Quantum Max Cut on a graph with 6 vertices and 9 edges, with weights

On 6 qubits, hᵢⱼ = (1 − SWAPᵢⱼ)/2 projects on a singlet. Bound the top eigenvalue λ of Σ w hᵢⱼ over the 9 edges:
w = 2 on 1–2, 5–6
w = 1 on 1–5, 2–3, 2–6, 3–4, 3–5, 4–5, 4–6

Bounds are rounded outwards (lower ones down, upper ones up). Percentages come from the printed bounds, and the share of λ that the matching achieves is rounded down.

Any state's score bounds λ from below. A maximum cut, {1,3,6} | {2,4,5}, misses 4–5, and scores 10/2 as a product state. Singlets on the matching 1–2, 3–4, 5–6 leave 1/4 on the other edges, and score 5 + 6/4 = 6.5.

From above, a star of d edges has Σh ≤ (d+1)/2, so the positive parts of 2⟨h⟩ − 1 form a fractional matching. Its dual, yᵢ + yⱼ ≥ w with y = 2 on {2,5} and 1 on {4} (0 elsewhere), gives λ ≤ (11 + 5)/2 = 8.

Squares of Hermitian operators are nonnegative, and expand by h² = h and {hᵢⱼ, hᵢₖ} = (hᵢⱼ + hᵢₖ − hⱼₖ)/2.
  (4 − 3h₁₂ − 2h₁₅)² = 16 − 12h₁₂ − 9h₁₅ − 3h₂₅, weight 42
  (10 − 8h₁₂ − 3(h₂₃ + h₂₆))² = 100 − 72h₁₂ − 34.5(h₂₃ + h₂₆) − 12(h₁₃ + h₁₆) − 4.5h₃₆, weight 16
  (5 − h₂₃ − 4h₃₄ − 2h₃₅)² = 25 − 6h₂₃ − 18h₃₄ − 11h₃₅ − 2h₂₄ − h₂₅ − 4h₄₅, weight 46
  (7 − 3h₁₅ − 2h₃₅ − 5h₅₆)² = 49 − 22.5h₁₅ − 16h₃₅ − 32.5h₅₆ − 3h₁₃ − 7.5h₁₆ − 5h₃₆, weight 20
  (8 − 3(h₂₆ + h₄₆) − 6h₅₆)² = 64 − 25.5(h₂₆ + h₄₆) − 42h₅₆ − 4.5h₂₄ − 9(h₂₅ + h₄₅), weight 11
  (3 − 2(h₄₅ + h₄₆ + h₅₆))² = 9 − 6(h₄₅ + h₄₆ + h₅₆), weight 91
The weighted sum is ≥ 0, with constant 42×16 + 16×100 + 46×25 + 20×49 + 11×64 + 91×9 = 5925. Dropping non-edges, each coefficient of −h should reach 829w:
  1–2: 42×12 + 16×72 = 1656, short by 2
  1–5: 42×9 + 20×22.5 = 828, short by 1
  2–3: 16×34.5 + 46×6 = 828, short by 1
  2–6: 16×34.5 + 11×25.5 = 832.5
  3–4: 46×18 = 828, short by 1
  3–5: 46×11 + 20×16 = 826, short by 3
  4–5: 46×4 + 11×9 + 91×6 = 829
  4–6: 11×25.5 + 91×6 = 826.5, short by 2.5
  5–6: 20×32.5 + 11×42 + 91×6 = 1658
Since h ≤ 1, λ ≤ (5925 + 10.5)/829 < 7.1599.

Diagonalization certifies 6.99118 ≤ λ ≤ 6.99119. Measured from the lower end, the stars are 14% off and these squares 2.4%. At level k of a hierarchy, a semidefinite program finds the best sum of squares of degree-k polynomials in Paulis or swaps:
  Pauli level 1 (15 moments): λ ≤ 9.5001, 36% off
  swap level 1 (60 moments): λ ≤ 6.99119, <0.001% off
  Pauli level 2 (60 moments): λ ≤ 6.99119, <0.001% off
  swap level 2 (75 moments, 0.2 s): λ ≤ 6.99119, <0.001% off

Total spin 3 scores 0. For each lower total spin S, the top eigenvalue, and its bound from swap level 1 with ⟨hS²⟩ = S(S+1)⟨h⟩ imposed:
  S = 2, irrep [5,1], dimension 6 − 1 = 5: 3.711; bound 3.712
  S = 1, irrep [4,2], dimension 15 − 6 = 9: 6.095; bound 6.103
  S = 0, irrep [3,3], dimension 20 − 15 = 5: 6.991; bound 6.992
Only S = 0 has a bound reaching λ.

By the printed squares alone, the matching achieves 6.5/7.1599 ≥ 90.7% of λ.